Casimir bounds for Ni₈Cr₄ as a 12-site fragment of the simple cubic lattice

Sites 1…5, 8, 9, 10 are Ni²⁺ (s = 1); sites 6, 7, 11, 12 are Cr³⁺ (s = 3/2). H = Σ J Sᵢ·Sⱼ over 14 bonds (model values, cm⁻¹):
J = 12 on 6–7, 6–11, 7–12, 11–12
J = 10 on 1–4, 2–9, 3–4, 3–5, 8–10, 9–10
J = −4 on 4–6, 5–6, 7–8, 7–9
Bound E₀, the lowest of its 1,679,616 energies, by splitting H into solvable pieces.

Bounds are rounded outwards (lower ones down, upper ones up). Gaps, the slack and its shares come from the printed numbers.

If H is a sum of pieces, E₀ is at least the sum of their lowest eigenvalues. S(A) sums the spins on the sites A, so S(A)² = Σ s(s+1) + 2Σ Sᵢ·Sⱼ. Two such spins of sizes a and b, coupled to c (written a ⊗ b → c), have S(A)·S(B) = [c(c+1) − a(a+1) − b(b+1)]/2. Images are under (1 2)(3 10)(4 9)(5 8)(6 7)(11 12).

Minimizing each bond, E₀ ≥ −6×10×1×(1 + 1) − 4×4×1×(3/2) − 4×12×(3/2)×(3/2 + 1) = −324. That would need S₆·S(7,11) = −2×3.75 = −7.5, below its minimum −6.

A star is a site with some of its neighbours. A linear program shares the couplings among stars:
  10 S₃·S(4,5) ≥ −10×1×(2 + 1) = −30; likewise S₁₀·S(8,9)
  6 S₆·S(7,11) ≥ −6×(3/2)×(3 + 1) = −36; likewise S₇·S(6,12)
  6 S₁₁·S(6,12) ≥ −6×(3/2)×(3 + 1) = −36; likewise S₁₂·S(7,11)
  10 S₁·S₄ ≥ −10×1×(1 + 1) = −20; likewise S₂·S₉
  −4 S₄·S₆ ≥ −4×1×(3/2) = −6; likewise S₇·S₉
  −4 S₅·S₆ ≥ −4×1×(3/2) = −6; likewise S₇·S₈
Pairs in several pieces get their full J: 2×6 = 12 on 6–7, 6–11, 11–12 (and pairs equivalent by symmetry). So E₀ ≥ −2×30 − 2×36 − 2×36 − 2×20 − 2×6 − 2×6 = −268. Bicliques such as S(3,6)·S(4,5) gain nothing.

Any state's mean energy bounds E₀ from above. A collinear state with 2, 4, 5, 6, 10, 12 down satisfies every bond and gives −4×27 − 6×10 − 4×6 = −192. In a coupled state Sᵢ acts as gᵢS(A) (projection theorem), with g = 1 at first. Joining A to B adds the energy K times the product S(A)·S(B), where K = Σ J gᵢgⱼ over the bonds between them:
  Align S(1,3) to 2: g = 1/2.
  Align S(2,10) to 2: g = 1/2.
  Align S(4,5) to 2: g = 1/2.
  Align S(6,12) to 3: g = 1/2.
  Align S(7,11) to 3: g = 1/2.
  Align S(8,9) to 2: g = 1/2.
  S(1,3) with S(4,5), 2 ⊗ 2 → 0: product (0 − 6 − 6)/2 = −6, K = 3×10×(1/2)×(1/2) = 7.5, energy −45.
  S(2,10) with S(8,9), 2 ⊗ 2 → 0: product (0 − 6 − 6)/2 = −6, K = 3×10×(1/2)×(1/2) = 7.5, energy −45.
  S(6,12) with S(7,11), 3 ⊗ 3 → 0: product (0 − 12 − 12)/2 = −12, K = 4×12×(1/2)×(1/2) = 12, energy −144.
So E₀ ≤ −2×45 − 144 = −234, with S = 0.

method | certified E₀ | relative gap to −245.87
14 bonds | ≥ −324.00 | 32%
+ 36 stars | ≥ −268.00 | 9.0%
+ 3 bicliques | ≥ −268.00 | 9.0%
+ mixtures of S(A)², S(B)², S(A)·S(B) on pairs, ≤ 6 connected sites, stars or bicliques (0.3 s) | ≥ −268.00 | 9.0%
SDP, ⟨O†O⟩ ≥ 0 for O linear in the spins (36 moments, <0.1 s) | ≥ −343.82 | 40%
SDP, O quadratic (1167 moments, 1 s) | ≥ −247.17 | 0.53%
collinear | ≤ −192.00 | 22%
coupled | ≤ −234.00 | 4.8%
matrix-product state (80 multiplets kept, S = 0, 0.7 s) | ≤ −245.87 | 0

Uncertified ⟨Sᵢ·Sⱼ⟩, averaged over images, in the matrix-product state (coupled state in brackets): −1.66 (−1.50) on 1–4, −1.20 (−1.50) on 3–4, −1.66 (−1.50) on 3–5, 0.92 (0.00) on 4–6, 1.00 (0.00) on 5–6, −2.87 (−3.00) on 6–7, −2.91 (−3.00) on 6–11, −2.97 (−3.00) on 11–12. The last split's slack, −245.87 + 268 = 22.13, divides among its pieces by how far their means in that state (from unrounded correlations) exceed their minima:
piece | mean | minimum | share with images
10 S₁·S₄ | −16.64 | −20 | 30%
−4 S₄·S₆ | −3.7 | −6 | 21%
−4 S₅·S₆ | −4.0 | −6 | 18%
10 S₃·S(4,5) | −28.6 | −30 | 13%
6 S₆·S(7,11) | −34.7 | −36 | 12%
6 S₁₁·S(6,12) | −35.31 | −36 | 6%